A one-dimensional cluster A₃B₂ with contact forces

The real line holds three bosons A of mass 5 and two bosons B of mass 1. H = Σpᵢ²/2mᵢ + Σgᵢⱼδ(xᵢ − xⱼ) over ten pairs (ħ = 1), where g(AA) = 0, g(AB) = −1 and g(BB) = 2. Is A₃B₂ stable, and where is the bottom E of its spectrum?

Decimal bounds, including those on the margin of stability, are rounded outwards (lower ones down, upper ones up). Percentages come from the printed bounds.

A pair of reduced mass μ has the cusp exp(−κ|x|), with κ = −μg: κ(AA) = 0 × 5/2 = 0, κ(AB) = 1 × 5/6 = 5/6 and κ(BB) = −2 × 1/2 = −1. So AB is bound at −½ × 5/6 × 1 = −5/12.

Hall–Post: the internal kinetic energy is the sum of the pairs' relative ones with weights (mᵢ + mⱼ)/17, and each weight divides that pair's energy. Dropping the BB repulsion leaves E ≥ −6 × (5/12)/(6/17) = −85/12 ≥ −7.0834.

Barta: E is at least the least Hψ/ψ of any positive ψ. The product ψ of the ten cusps cancels every δ, and decays in each gap at the rate a = Σκ of the pairs spanning it. With vᵢ = −∂ᵢ ln ψ/mᵢ, the six orderings up to reflection have
ordering | a | v | Hψ/ψ = −Σ½mv² | probability
AAABB | 5/3, 10/3, 5, 3/2 | −1/3, −1/3, −1/3, 7/2, 3/2 | −5/18 − 5/18 − 5/18 − 49/8 − 9/8 = −97/12 | 0.0451
AABAB | 5/3, 10/3, 3/2, 3/2 | −1/3, −1/3, 11/6, 0, 3/2 | −5/18 − 5/18 − 121/72 − 9/8 = −121/36 | 0.1502
AABBA | 5/3, 10/3, 3/2, 5/3 | −1/3, −1/3, 11/6, −1/6, 1/3 | −5/18 − 5/18 − 121/72 − 1/72 − 5/18 = −91/36 | 0.1352
ABAAB | 5/3, 3/2, 3/2, 3/2 | −1/3, 1/6, 0, 0, 3/2 | −5/18 − 1/72 − 9/8 = −17/12 | 0.3338
ABABA | 5/3, 3/2, 3/2, 5/3 | −1/3, 1/6, 0, −1/6, 1/3 | −5/18 − 1/72 − 1/72 − 5/18 = −7/12 | 0.1502
BAAAB | 3/2, 3/2, 3/2, 3/2 | −3/2, 0, 0, 0, 3/2 | −9/8 − 9/8 = −9/4 | 0.1855
The least value, in AAABB, proves E ≥ −97/12 ≥ −8.0834. The probabilities go as 1/Πa, halved for ABABA and BAAAB with no separate mirror image, and averaging with their unrounded values gives E ≤ −5901/2696 ≤ −2.1887.

The v need not be a gradient. Squaring ∂ᵢ + mᵢvᵢ proves E ≥ −max Σ½mv² whenever the separation speeds of two neighbours, before and after their exchange, add up to at least −2g: 0 for AA, 2 for AB and −4 for BB. The optimum rounds to this, with v reversed and negated in mirror images.
ordering | v | Σ½mv²
AAABB | −0.17, −0.17, −0.17, 2.29, 0.29 | 2.88085
AABAB | −0.45, −0.45, 0.91, 0.45, 1.38 | 2.885
AABBA | −0.39, −0.39, 1.51, −0.49, 0.58 | 2.8616
ABAAB | −0.7, −0.4, 0.24, 0.24, 1.58 | 2.8412
ABABA | −0.76, −0.1, 0, 0.1, 0.76 | 2.898
BAAAB | −1.7, 0, 0, 0, 1.7 | 2.89
In AAABB, for instance, AA has 2 × 0 = 0, AB has 2.46 − 0.46 = 2 with AABAB and BB has 2 × (−2) = −4. Hence E ≥ −2.898.

For an upper bound, let the rate in a gap depend freely on the two groups that it separates: a = 2.4 for A–A₂B₂, 1.5 for B–A₃B, 3.7 for A₂–AB₂, 2.5 for AB–A₂B and 4.1 for B₂–A₃.
ordering | probability | v | Σ½mv² | contacts Σga
AAABB | 0.1137 | −0.48, −0.26, −0.08, 2.6, 1.5 | 5.266 | −4.1 + 3 = −1.1
AABAB | 0.1865 | −0.48, −0.26, 1.2, 0.2, 1.5 | 2.690 | −3.7 − 2.5 − 1.5 = −7.7
AABBA | 0.1166 | −0.48, −0.26, 1.2, 0.1, 0.48 | 2.046 | −3.7 + 5 − 2.4 = −1.1
ABAAB | 0.2761 | −0.48, −0.1, 0, 0.2, 1.5 | 1.806 | −2.4 − 2.5 − 1.5 = −6.4
ABABA | 0.0863 | −0.48, −0.1, 0, 0.1, 0.48 | 1.162 | −2.4 − 2.5 − 2.5 − 2.4 = −9.8
BAAAB | 0.2208 | −1.5, −0.2, 0, 0.2, 1.5 | 2.450 | −1.5 − 1.5 = −3
The unrounded entries give E ≤ −2.4852, and sums of 3, 8 and 24 such functions, with identical particles told apart and then symmetrized, give −2.5275, −2.5547 and −2.5944 (4.4 s).

Against E ≤ −2.5944, relative gaps are 173% for Hall–Post, 212% for Barta and 11% for the unrounded v, whose bound is −2.8744 (10 ms). Dropping the BB repulsion lowers that to −4.093. Uncertified, the optimum's multipliers (and the trial state) give probability 0.209 (0.271) to ABAAB, 0.183 (0.207) to AABAB and 0.219 (0.204) to BAAAB, the trial state's three likeliest orderings, while ⟨δ⟩ is 0.86 (1.03) for AA, 1.05 (1.00) for AB and 0.28 (0.41) for BB.

The same bound on the fragments gives thresholds of at least −1.8750 for B + A₃B, at least −1.5681 for A + A₂B₂, at least −1.4901 for AB + A₂B, at least −0.6156 for A₂ + AB₂ and 0 for B₂ + A₃. So A₃B₂ is stable, by at least 0.7194, or about 28% of |E|.